Consistent marginals for a spin-(½, ½, 1) Heisenberg strip with three sites, one triangle and one pentagon per cell

Each cell n ∈ ℤ has spins aₙ, bₙ and cₙ of lengths ½, ½ and 1 (ħ = 1), and

H = Σₙ [aₙ·bₙ + aₙ·aₙ₊₁ + aₙ·bₙ₊₁ + 0.5 bₙ·cₙ − cₙ·aₙ₊₂].

Bound the ground-state energy per cell, e, by requiring a cluster's density matrix to look translation invariant.

Gaps and percentages come from the printed, rounded numbers, unless stated otherwise.

On the consecutive sites c₁, a₂, b₂, c₂, a₃, b₃, c₃ (written c₁…c₃), sharing each term equally among its copies gives

K = (1/2) (a₂·b₂ + a₃·b₃) + a₂·a₃ + a₂·b₃ + (1/4) (b₂·c₂ + b₃·c₃) − c₁·a₃,

whose translates add up to H. The lowest sectors of K begin at −1.7784 for total spin 0 (13 multiplets), −1.763 for 1 (30) and −1.723 for 2 (29). So e ≥ −1.779 (bounds are verified and rounded outwards). Averaged over translations, the true state has the same reduced density matrix (marginal) on c₁…c₂ and c₂…c₃, and minimizing ⟨K⟩ under that condition raises the bound to −1.567. To see what matters, each row below requires one more operator to have the same mean on all its copies in the cluster. Each was picked for its gain and simplicity, from up to 13 tried at that step.

operator | copies' means in the previous optimal density matrix | e ≥ | part of the full gain so far | lost if only this row is dropped (from unrounded values)
aₙ·bₙ | −0.24, 0.23 | −1.635 | 68% | 48%
bₙ·cₙ | −1.00, −0.81 | −1.606 | 82% | 15%
cₙ·aₙ₊₁ | −0.60, −0.41 | −1.596 | 86% | 10%
cₙ·cₙ₊₁ | −1.35, −0.45 | −1.580 | 94% | 3%
(cₙ·bₙ₊₁)(aₙ₊₁·cₙ₊₁) | 0.097, 0.017 | −1.574 | 97% | 4%
{aₙ·cₙ, cₙ·bₙ} (anticommutator) | −0.09, −0.22 | −1.572 | 98% | 2%
(cₙ·cₙ₊₁)² | 1.75, 1.89 | −1.570 | 99% | 0.7%

The multipliers of these conditions add terms that cancel between translates. Rounded, they give the certificate

K′ = −0.08 a₂·b₂ + 1.08 a₃·b₃ + a₂·a₃ + a₂·b₃ + 0.06 b₂·c₂ + 0.44 b₃·c₃ − c₁·a₃ − 0.11 c₁·a₂ + 0.11 c₂·a₃ − 0.05 c₁·c₂ + 0.05 c₂·c₃ + 0.16 (c₁·b₂)(a₂·c₂) − 0.16 (c₂·b₃)(a₃·c₃) + 0.06 {a₂·c₂, c₂·b₂} − 0.06 {a₃·c₃, c₃·b₃} − 0.02 (c₁·c₂)² + 0.02 (c₂·c₃)².

The lowest sectors of K′ begin at −1.557 for total spin 0, −1.569 for 1 and −1.5731 for 2. So e ≥ −1.574. The last row's −1.570 uses the multipliers before rounding, and the full −1.567 uses all the conditions, in separate certificates.

Matrix-product states of bond dimension χ give e ≤ −1.274 (χ = 2), −1.345 (χ = 4), −1.374 (χ = 8), −1.391 (χ = 16) and −1.403 (χ = 32). The best product state found has −1.113, so the correlation energy is about 0.290. The table's three lower bounds impose no condition, equal means for the terms of H, and equal marginals. The gap from the third to −1.403 is given relative to the correlation energy.

best cluster tried of each length | states | no condition | terms of H | marginals | gap | time
c₁…b₃ | 144 | −1.871 | −1.75 | −1.75 | 120% | 0.08 s
c₁…c₃ | 432 | −1.779 | −1.606 | −1.567 | 57% | 0.1 s
a₁…b₃ | 576 | −1.666 | −1.561 | −1.524 | 42% | 0.1 s
c₁…b₄ | 1728 | −1.645 | −1.540 | −1.499 | 33% | 0.4 s
c₁…c₄ | 5184 | −1.621 | −1.511 | −1.464 | 21% | 4 s

Hence −1.464 ≤ e ≤ −1.403. The lower bound comes from the marginals on c₁…c₄, by a separate certificate that is not printed. On c₁…c₄, operators outside H close 44% of the gap left at −1.511.

uncertified mean (a selection) | optimum on 7 spins | on 10 | trial state
aₙ·bₙ | −0.078 | −0.102 | −0.213
aₙ·aₙ₊₁ | −0.388 | −0.308 | −0.311
aₙ·bₙ₊₁ | −0.212 | −0.165 | −0.013
bₙ·cₙ | −0.862 | −0.874 | −0.866
cₙ·aₙ₊₂ | 0.457 | 0.452 | 0.434
cₙ·aₙ₊₁ | −0.435 | −0.409 | −0.478
cₙ·cₙ₊₁ | −0.897 | −0.863 | −0.928
(cₙ·bₙ₊₁)(aₙ₊₁·cₙ₊₁) | 0.041 | 0.066 | 0.103

The optimum has entropy 2.60 bits on c₁…c₃ but 3.23 on c₁…c₂, a drop that no translation-invariant state can have. On c₁…c₄ the drop is 0.68 bits.

With coefficient g on O = cₙ·aₙ₊₂, equal marginals within c₁…b₄ and freshly optimized trial states with χ ≤ 16 give:

g | e ≥ | e ≤ | product state | gap | ⟨O⟩ at the optimum | in the trial state
−0.25 | −1.159 | −1.104 | −0.742 | 15% | 0.408 | 0.305
−0.5 | −1.267 | −1.189 | −0.865 | 24% | 0.449 | 0.370
−1 | −1.499 | −1.391 | −1.113 | 39% | 0.476 | 0.428
−1.5 | −1.740 | −1.612 | −1.363 | 51% | 0.486 | 0.454
−2 | −1.984 | −1.843 | −1.612 | 61% | 0.490 | 0.468